Using the spin of an open shell in a 2-RDM bound: 5 electrons in 6 orbitals of BeF at 1.40 Å

BeF, with its nuclei 1.40 Å apart along z. We keep 5 electrons in 6 localized ROHF/cc-pVDZ orbitals of the doublet, and freeze the other 8. Filled in the mean field: 1 = px(F), 2 = σ(Be–F). Half filled: 3 = sp(Be). Empty: 4 = px(Be), 5 = py(Be), 6 = σ*(Be–F).

H = Σ h_pq E_pq + ½ Σ (pq|rs)(E_pq E_rs − δ_qr E_ps), where E_pq = a_p†a_q + b_p†b_q, and a and b annihilate up and down electrons. Our bounds are for this finite model, defined by these rounded integrals, with h_pq = h_qp, (pq|rs) = (qp|rs) = (rs|pq) and all others zero. All energies are in millihartree.
h11 = −3163, h22 = −4075, h33 = −1368, h44 = −1501, h55 = −1516, h66 = −1670, h14 = 324, h23 = 123, h26 = 428, h36 = −194
(11|11) = 833, (11|22) = 797, (11|33) = 241, (11|44) = 335, (11|55) = 322, (11|66) = 444, (22|22) = 972, (22|33) = 274, (22|44) = 363, (22|55) = 363, (22|66) = 507, (33|33) = 406, (33|44) = 340, (33|55) = 340, (33|66) = 293, (44|44) = 365, (44|55) = 329, (44|66) = 325, (55|55) = 365, (55|66) = 325, (66|66) = 370
(12|12) = 127, (13|13) = 2, (14|14) = 45, (15|15) = 4, (16|16) = 23, (23|23) = 5, (24|24) = 10, (25|25) = 10, (26|26) = 86, (34|34) = 58, (35|35) = 58, (36|36) = 29, (45|45) = 18, (46|46) = 29, (56|56) = 29
(11|14) = −137, (11|23) = −38, (11|26) = −144, (11|36) = 51, (22|14) = −111, (22|23) = −53, (22|26) = −176, (22|36) = 58, (33|14) = 19, (33|23) = 3, (33|26) = 14, (33|36) = −41, (44|14) = 7, (44|26) = 2, (44|36) = 4, (55|14) = 2, (55|26) = 2, (55|36) = 4, (66|14) = −26, (66|23) = −14, (66|26) = −39, (66|36) = 21
(12|13) = −3, (12|16) = −21, (12|24) = −20, (12|34) = 16, (12|46) = 33, (13|16) = 5, (13|24) = 3, (13|34) = 8, (13|46) = 4, (14|23) = 11, (14|26) = 48, (14|36) = −8, (15|45) = 3, (16|24) = 13, (16|34) = 10, (16|46) = 7, (23|26) = 19, (23|36) = −2, (24|34) = 8, (24|46) = 5, (25|35) = 8, (25|56) = 5, (26|36) = −10, (34|46) = 21, (35|56) = 21

How cheaply can we narrow the window on the energy E of the lowest doublet, and how much comes from its spin alone? The variational 2-RDM (two-electron reduced density matrix) lower bound, or bootstrap, is a semidefinite program. Its unknowns are the one- and two-body moments (expectation values), and it minimizes ⟨H⟩ under conditions that the true state meets. The moments that it finds, the minimizer, need not be those of any state. They can be taken real, and averaged over spin rotations and the changes of orbitals' signs that leave H unchanged. For an open shell, averaging over rotations makes the program smaller but the bound weaker. We start with the sum rules ⟨N⟩ = 5, ⟨E_pq N⟩ = 5⟨E_pq⟩ and ⟨S²⟩ = ¾, and with ⟨O†O⟩ ≥ 0 for every O that removes two electrons (the P condition), adds two (Q) or moves one (G). Our plan from the start is to take the state with Sz = S in place of the average over rotations. In the first step we compare that with some cheap conditions, and then we set a target for the gap. At each later step we try further conditions, going on to larger ones, up to a limit, if none gains much. We shortlist them by their results, and from that list keep the cheapest that meets the target, or else the cheapest that gains at least three quarters as much as the best.

For orbital 1, say, α1 = a1†a1, β1 = b1†b1, α1′ = 1 − α1, n1 = E11, m1 = 2 − n1, q1 = n1 − 1, S1 is its spin, and d1 projects on double occupation. A configuration lists the number of electrons in each orbital. The upper bound comes from a trial state, here the lowest doublet eigenvector, at −10091.275. Its main configurations, with their weights rounded down, are 221000 99.3%, 111101 0.17%, 121100 0.16%, 021200 0.11%, 120101 0.09%, 201002 0.07%. Numbers are computed in floating point unless they are called proved. Proved bounds are rounded outwards. Unproved energies and gains can be off by 1 in their last digit, as we round them so that they add up. Working uses the printed numbers, an expectation value given without working uses the unrounded moments, and a 0 may be a small number rounded.

Step 1. P, Q and G give −10092.393, which leaves a gap of 1.118. We show a few of the moments, rounded, in units of 10⁻⁵. We mostly pick ones that differ a lot from the trial state's, or that a test below depends on.
moment | meaning | trial state | minimizer
n5 | electrons in py(Be) | 11 | 102
m1n6 | holes in px(F) times electrons in σ*(Be–F) | 359 | 502
m1q3 | holes in px(F) times excess electrons in sp(Be) | −84 | −369
m2n6 | holes in σ(Be–F) times electrons in σ*(Be–F) | 515 | 602
n4n6 | electrons in px(Be) times electrons in σ*(Be–F) | 281 | 521
E41² | a pair from px(F) to px(Be) | −6814 | −7976
E62² | a pair from σ(Be–F) to σ*(Be–F) | −5539 | −6137
Against the trial state, the minimizer changes the terms of H that move no electrons by +1.36. Among the others, it saves most on moving a pair from px(F) to px(Be) (−0.52), then a pair from σ(Be–F) to σ*(Be–F) (−0.51), then an electron from px(F) to px(Be) (−0.36).

In this step we search separately for inequalities that involve the total spin, and reserve up to two numbered tests for them, even if other kinds of test promise more. To find the other numbered tests, we scan thousands of simple inequalities and equations at the minimizer, and pick a few that it breaks, favouring short ones with a large estimated gain. For contrast, we sometimes add one that it meets.

(1) Let T = S1 + S3 + S4, the spin of px(F), sp(Be) and px(Be), and R = S − T. They must couple to spin ½, so T·S = ½(S² + T² − R²) is 0 if T² = 0, and otherwise has these ranges: T² = ¾, −¼ to ¾; T² = 2, −½ to 1; T² = 15/4, −¾ to 5/4. So T² − T·S ≥ 0.
⟨T·R⟩ = ⟨S1·S2 + S1·S5 + S1·S6 + S2·S3 + S3·S5 + S3·S6 + S2·S4 + S4·S5 + S4·S6⟩ = −64 + 18 + (−44) + 34 + 3 + (−5) + 46 + 0 + (−13) = −25
With T·S = T² + T·R, ⟨T² − T·S⟩ = ⟨−T·R⟩ = 25, so it holds. The trial state gives 58.

Erdahl's T2 condition is ⟨O†O + OO†⟩ ≥ 0 for any sum O of products of a creator followed by two annihilators. The three-body terms cancel.
(2) This tests the amplitude for moving a pair from px(Be) to σ*(Be–F) with the T2 operators u = a4†a2a6, v = b4†b2a6 and w = b6†a2b4, writing (u,v) for ⟨u†v + vu†⟩.
(u,u) = ⟨α2α4′α6 + α2′α4α6′⟩ = ⟨α6 + α2′α4 − α2′α6 − α4α6⟩ = 251 + 44 − 191 − 126 = −22, which is already impossible
(v,v) = ⟨β2β4′α6 + β2′β4α6′⟩ = ⟨α6 + β2′β4 − β2′α6 − β4α6⟩ = 251 + 44 − 110 − 135 = 50
(w,w) = ⟨α2β4β6′ + α2′β4′β6⟩ = ⟨β4 − α2′β4 + α2′β6 − β4β6⟩ = 436 − 75 + 110 − 126 = 345
(u,v) = ⟨a2†b4†b2a4⟩ = −31
(u,w) = ⟨a6†b6†b4a4⟩ = 67
(v,w) = 0
For O = 5u + v − w, (O,O) = 25(−22) + 50 + 345 + 10(−31) − 10(67) − 2(0) = −1135, which is impossible. The trial state gives 932.

(3) X = α1′ + α2′ − α6 takes integer values, so X(X − 1) ≥ 0.
⟨½X(X − 1)⟩ = ⟨α6 + α1′α2′ − α1′α6 − α2′α6⟩ = 251 + 30 − 140 − 191 = −50, which is impossible. The trial state gives 8.2.

T1 is like T2, but for products of three annihilators. Braces limit O to some orbitals. Three sets in braces give the orbitals for each of O's three factors. Doublet or quartet limits O to that spin. We can ask that a few orbitals have a positive reduced density matrix, with only the electron numbers and spins that the other orbitals can complete. Its higher moments are new unknowns, shared with any other condition on those orbitals. Three-positivity is ⟨O†O⟩ ≥ 0 for every O with terms of degree one and three, with the three-body moments as new unknowns.
A condition's cost is its number of Lagrange multipliers: one for an equation or inequality, and r(r + 1)/2 for each spin block with r rows, which makes 2034 for P, Q and G. Its least eigenvalue is that of its matrix at the current minimizer, in the moments' units, with a row for each distinct product of operators. Its gain is the rise in the bound when we add it and solve again. A density matrix has a row for each allowed state. Higher moments are chosen to make the least eigenvalue as large as possible, even where kept conditions share them.
Instead of averaging over rotations, we can take the member |ψ⟩ of the multiplet with Sz = S. Its up and down moments are then separate unknowns, the sum rules say that N↑ − 3, N↓ − 2 and S₊ = Σ a_p†b_p annihilate it, and each block has one change in Sz instead of one spin.
To search for good orbitals for a type of condition, we estimate the gains of many choices, solve with up to three of the most promising, and list the best. Other candidates may just take the orbitals of a numbered test. In all we solve with 14 conditions, and list 9.
condition | cost | least eigenvalue | gain
(1) alone | 1 | – | 0.000
density matrix of {1,2,6} | 104 | −3.3 | 0.159
density matrix of {2,4,6} | 104 | −4.6 | 0.093
T2 on {1,4}†{3,6}{2,3,6} | 157 | −68 | 0.127
quartet T1 | 210 | −53 | 0.269
T2 on {2,4,6} | 423 | −54 | 0.062
density matrix of {2,3,4,6} | 846 | −1.9 | 0.424
three-positivity on {1,3,4} | 1094 | −43 | 0.103
P, Q and G for Sz = S | 5772 | – | 0.742
Taking Sz = S gains most in this table, but we put a low cap on the others' cost. Adding all of T1 instead would gain 0.715 at a cost of 2695. As planned, we take Sz = S from now on, and the gap falls to 0.376. We set a target of 0.07.

Step 2.
moment | meaning | trial state | minimizer
n5 | electrons in py(Be) | 11 | 100
m2q3 | holes in σ(Be–F) times excess electrons in sp(Be) | 9 | −131
α3 − β3 | spin density of sp(Be) | 99785 | 99717
α5 − β5 | spin density of py(Be) | 0 | 48
E62² | a pair from σ(Be–F) to σ*(Be–F) | −5539 | −5926

The negative eigenvalues of the whole T1 matrix, over spin orbitals, add up to −971 in those units, with most weight on products of the orbitals 346 (14%), 126 (13%), 125 (9%) and 345 (7%). Those of T2 add up to −4926, led by 1†34 (5%), 6†25 (4%), 2†34 (4%) and 3†12 (4%).

Spin-resolved P, Q and G count only the part of O|ψ⟩ whose spin equals its Sz = M ≥ 0. With O′ = [S₊, O] and O″ = [S₊, O′], its squared norm is ⟨O†O⟩ − ⟨O′†O′⟩/(2M + 2) + ⟨O″†O″⟩/(2(2M + 2)(2M + 3)).
(4) O = b5a6 leads to M = ½, and has O′ = b6b5 and O″ = 0.
⟨O†O⟩ = ⟨β5α6⟩ = 1
⟨O′†O′⟩ = ⟨β5β6⟩ = 21
So the part with that spin has a squared norm proportional to 3⟨O†O⟩ − ⟨O′†O′⟩ = 3(1) − 21 = −18, which is impossible. The trial state gives 0.3.

(5) In a doublet, the spins of py(Be) and σ*(Be–F) are correlated equally along every axis, since S5·S6 − 3 S5z S6z has spin 2, which can't couple ½ to ½.
⟨S5·S6 − 3 S5z S6z⟩ = ⟨−½ α5α6 + ½ β5α6 + ½ α5β6 − a5†b6†b5a6 − ½ β5β6⟩ = −½(71) + ½(1) + ½(37) − 0 − ½(21) = −27, which is impossible.

The quadrupole sum rules say that all two-body operators of spin 2 have zero expectation in a doublet.
We solve with 13 conditions, and list 10.
condition | cost | least eigenvalue | gain
(4) alone | 1 | – | 0.007
quadrupole sum rules | 120 | – | 0.066
density matrix of {2,3,6} | 218 | – | 0.113
T1 on {1,2,3,6} | 620 | −40 | 0.120
density matrices of {2,3,4}, {2,3,6} and {2,4,6} | 654 | – | 0.152
spin-resolved P | 786 | −9.1 | 0.024
spin-resolved Q | 786 | −1.3 | 0.002
T1 on {4,6}{1,2,3}{1,2,3,4} | 1422 | −39 | 0.238
T2 on {2,3,6} | 1422 | −63 | 0.068
spin-resolved G | 3294 | −15 | 0.086
We keep T1 on {4,6}{1,2,3}{1,2,3,4}, and the gap falls to 0.138.

Step 3.
moment | meaning | trial state | minimizer
d5 | py(Be) doubly occupied | 6 | 18
n5 | electrons in py(Be) | 11 | 41
α1 − β1 | spin density of px(F) | −93 | −77
α3 − β3 | spin density of sp(Be) | 99785 | 99762
E62² | a pair from σ(Be–F) to σ*(Be–F) | −5539 | −5695

The negative eigenvalues of T1 add up to −180, led by 125 (11%), 246 (9%), 225 (8%) and 256 (8%). Those of T2 add up to −1270, led by 6†25 (6%), 6†15 (3%), 4†15 (3%) and 1†24 (3%).

(6) This tests the amplitude for moving an electron from σ(Be–F) to sp(Be) with the T2 operators u = b5†a2a5 and v = b5†a3a5.
(u,u) = ⟨α2α5β5′ + α2′α5′β5⟩ = ⟨α5 − α2′α5 + α2′β5 − α5β5⟩ = 24 − 17 + 9 − 18 = −2, which is already impossible
(v,v) = ⟨α3α5β5′ + α3′α5′β5⟩ = ⟨β5 + α3α5 − α3β5 − α5β5⟩ = 18 + 1 − 2 − 18 = −1, which is already impossible
(u,v) = ⟨a3†a2α5 − a3†a2β5⟩ = 1 − (−4) = 5
For O = u − v, (O,O) = −2 + (−1) − 2(5) = −13, which is impossible. The trial state gives 0.

We solve with 15 conditions, and list 11.
condition | cost | least eigenvalue | gain
T2 on {5}†{5}{2,3} | 48 | −6.2 | 0.003
quadrupole sum rules | 120 | – | 0.016
density matrix of {2,3,5} | 218 | – | 0.015
T1 on {2,3,5,6} | 620 | −14 | 0.005
density matrices of {2,3,5}, {2,3,6} and {3,5,6} | 654 | – | 0.033
density matrices of {2,3,4}, {2,3,6} and {2,4,6} | 654 | – | 0.017
spin-resolved P | 786 | −3.2 | 0.001
spin-resolved Q | 786 | −0.98 | 0.002
T1 on {5}{1,2,4,6}{1,2,3,4,6} | 1300 | −14 | 0.023
T2 on {3,5,6} | 1422 | −7.5 | 0.004
spin-resolved G | 3294 | −5.4 | 0.028
The last addition has cut the gain of spin-resolved P from 0.024 to 0.001. We keep the density matrices of {2,3,5}, {2,3,6} and {3,5,6}, and the gap falls to 0.105.

Step 4.
moment | meaning | trial state | minimizer
n5 | electrons in py(Be) | 11 | 40
m1n5 | holes in px(F) times electrons in py(Be) | 2 | 48
α1 − β1 | spin density of px(F) | −93 | −78
α3 − β3 | spin density of sp(Be) | 99785 | 99759
E62² | a pair from σ(Be–F) to σ*(Be–F) | −5539 | −5659
Against the trial state, the minimizer changes the terms of H that move no electrons by +0.208. Among the others, it saves most on moving a pair from σ(Be–F) to σ*(Be–F) (−0.103), then two electrons from σ(Be–F) and sp(Be) to py(Be) (−0.048), then a pair from px(F) to px(Be) (−0.040).

The negative eigenvalues of T1 add up to −111, led by 246 (10%), 115 (7%), 236 (7%) and 125 (6%). Those of T2 add up to −863, led by 1†34 (5%), 1†24 (3%), 4†15 (3%) and 6†15 (3%).

(7) In a doublet, the spins of sp(Be) and σ*(Be–F) are correlated equally along every axis, since 3 S3z S6z − S3·S6 has spin 2, which can't couple ½ to ½.
⟨3 S3z S6z − S3·S6⟩ = ⟨½ α3α6 − ½ β3α6 − ½ α3β6 + a3†b6†b3a6 + ½ β3β6⟩ = ½(173) − ½(11) − ½(181) + 6 + ½(0) = −3.5, which is impossible.

(8) O = 2 b5a6 + a5b6 leads to M = ½, and has O′ = 3 b6b5 and O″ = 0.
⟨O†O⟩ = ⟨4 β5α6 + α5β6 − 4 a5†b6†b5a6⟩ = 4(2) + 10 − 4(0) = 18
⟨O′†O′⟩ = ⟨9 β5β6⟩ = 9(10) = 90
So the part with that spin has a squared norm proportional to 3⟨O†O⟩ − ⟨O′†O′⟩ = 3(18) − 90 = −36, which is impossible. The trial state gives 1.1.

We solve with 19 conditions, and list 12.
condition | cost | least eigenvalue | gain
(8) alone | 1 | – | 0.001
quadrupole sum rules | 120 | – | 0.012
density matrix of {2,5,6} | 218 | – | 0.004
T1 on {1,3,4,6} | 620 | −6.2 | 0.003
density matrices of {1,3,4}, {1,4,5} and {2,5,6} | 654 | – | 0.005
spin-resolved P | 786 | −2.6 | 0.002
spin-resolved Q | 786 | −1.1 | 0.002
T1 on {1,6}{2,3,6}{1,2,4,6} | 1422 | −7.3 | 0.015
T2 on {1,3,4} | 1422 | −6.4 | 0.000
T2 on {1,4}†{1,4}{1,2,3,4,6} | 2372 | −12 | 0.003
T1 on {1,2,3,4,6} | 2660 | −11 | 0.039
spin-resolved G | 3294 | −3.8 | 0.015
We keep T1 on {1,2,3,4,6}, and the gap falls to 0.066.

T2′ extends T2 by letting each of its two squares add its own single annihilators, on any of the same orbitals, to O.
That meets the target. All three spin-resolved conditions and the quadrupole sum rules, in place of our additions, would leave 0.223. Leaving out each addition in turn would lose 0.000, 0.020 and 0.039. So T1 on {4,6}{1,2,3}{1,2,3,4}, the costliest that the target can spare, could now be dropped, which would save 1422 and leave a gap of 0.066. For comparison, P, Q and G for Sz = S would leave 0.057 with all of T1 at a cost of 8610, or 0.001 with all of T2′ at a cost of 109632.

For the conditions that we kept, the Lagrange multipliers write H as a constant plus terms with nonnegative expectation values (a sum-of-squares certificate, too long to print). Rounding them and the trial state, checking in exact arithmetic and rounding the result outwards proves −10091.341 ≤ E ≤ −10091.274.
Evaluating the certificate in the trial state shows where the remaining gap is, rounded so as to add up: 0.003 in P, 0.007 in Q, 0.023 in G, 0.001 in T1 on {4,6}{1,2,3}{1,2,3,4}, 0.009 in the density matrices of {2,3,5}, {2,3,6} and {3,5,6} and 0.023 in T1 on {1,2,3,4,6}.